Spin-polarized electrons in a Landau level at ν = 2/7 with V₁, V₃ and V₅ repulsion: bounds in the thermodynamic limit

Spin-polarized electrons are restricted to a Landau level of the infinite plane, at filling ν = 2/7. Pairs of relative angular momentum m have the energies V₁ = 1, V₃ = 0.5 and V₅ = 0.25, and the others none. The magnetic length is 1. Bound e, the least energy per particle of a translation-invariant state.

Bounds are rounded outwards (lower ones down, upper ones up). Gaps come from the printed numbers.

Uniform Hartree–Fock has e₀ = 2ν Σ V_m = 1. Fourier components b_G of the local filling add Σ b_G² U(G)/(2ν), where U = 4 Σ V_m L_m(G²) exp(−G²/2) = (7 − 15 G² + 8 G⁴ − 2 G⁶ + (5/24) G⁸ − (1/120) G¹⁰) exp(−G²/2). These periodic states (the crystals are triangular), averaged over translations, bound e from above. Each shows its first shells with |b_G| > 0.002, with U at the unrounded G, and r collects the other shells and the rounding.
Stripes of wave number 1.2, G ≈ 1.20, 2.40, 3.60: e₀ + (7/4)·[2·0.249²·(−1.528) + 2·0.155²·(−1.106) + 2·0.046²·(−0.563) + r] ≤ 0.571, with r ≈ −0.0003.
Electron crystal, G ≈ 1.44, 2.49, 2.88: e₀ + (7/4)·[6·0.170²·(−1.421) + 6·0.060²·(−1.063) + 6·0.036²·(−0.781) + r] ≤ 0.517, with r ≈ −0.001.
Two-electron bubbles, G ≈ 1.02, 1.76, 2.04: e₀ + (7/4)·[6·0.163²·(−1.161) + 6·0.029²·(−1.134) + 6·0.004²·(−1.115) + r] ≤ 0.615, with r ≈ −0.0293.
Three-electron bubbles, G ≈ 0.83, 1.44, 1.66: e₀ + (7/4)·[6·0.162²·(−0.112) + 6·0.024²·(−1.421) + 6·0.009²·(−1.195) + r] ≤ 0.901, with r ≈ −0.034.

The pair projector on m has the Fourier transform 4π L_m(q²) exp(−q²/2), with Laguerre's L_m. A positive-definite interaction costs at least its Hartree energy less its self-energy, which for that projector is ν − (−1)^m per particle. Pairs with even m don't occur, so their energies can be changed freely, and the others can be lowered. So use any pair energies w_m with w_m ≤ V_m for odd m and P(x) = Σ w_m L_m(x) ≥ 0 for x = q² ≥ 0. Then e ≥ −(5/7) Σ_even w_m + (9/7) Σ_odd w_m.
With w₀, …, w₆ = 1.6134, 1, 0.7573, 0.5, 0.3461, 0.1847, 0.0925, Σ w_m L_m(x) = 4.494 − 6.8775 x + 7.5684 x²/2! − 5.5814 x³/3! + 2.6571 x⁴/4! − 0.7397 x⁵/5! + 0.0925 x⁶/6!. An exact root count shows P ≥ 0, with local minima of 7.3×10⁻⁵ at q ≈ 1.35, 0.00080 at q ≈ 2.57 and 0.014 at q ≈ 3.95. So e ≥ (−5/7)·2.8093 + (9/7)·1.6847 ≥ 0.159.

The table gives the best such bound, with w_m to six places, as more m are used. It also describes the dual optimum (uncertified): the rings where P = 0, which carry all its structure factor, and its pairs per particle in each channel, which would be 4/7 without correlations.
m ≤ | e ≥ | gap | first rings, q | pairs, m = 1, 3, … | time
0 | 0.000 | 107% | – | – | 5 ms
2 | 0.000 | 107% | – | – | 60 ms
4 | 0.000 | 107% | – | – | 60 ms
6 | 0.159 | 74% | 1.35, 2.57, 3.94 | 0.13, 0.07, 0 | 0.3 s
8 | 0.159 | 74% | 1.35, 2.57, 3.95 | 0.13, 0.07, 0, 3.62 | 0.1 s
12 | 0.185 | 69% | 1.34, 2.49, 3.31 | 0.11, 0.15, 0, 3.12 | 0.2 s
20 | 0.208 | 64% | 1.30, 2.40, 2.78 | 0.17, 0.07, 0, 2.78 | 0.3 s
32 | 0.209 | 64% | 1.31, 2.37, 2.75 | 0.16, 0.10, 0, 2.78 | 0.4 s
So 0.209 ≤ e ≤ 0.517, with the lower bound from the row m ≤ 32, whose own certificate isn't printed. Gaps are shares of e₀ − 0.517 = 0.483, and include the trial state's error.

Other fillings, with m ≤ 20:
ν | e ≥ | e ≤ | best state tried
1/6 | 0.000 | 0.050 | electron crystal
1/4 | 0.052 | 0.344 | electron crystal
1/3 | 0.417 | 0.749 | two-electron bubbles
2/5 | 0.711 | 0.995 | two-electron bubbles
1/2 | 1.156 | 1.423 | two-electron bubbles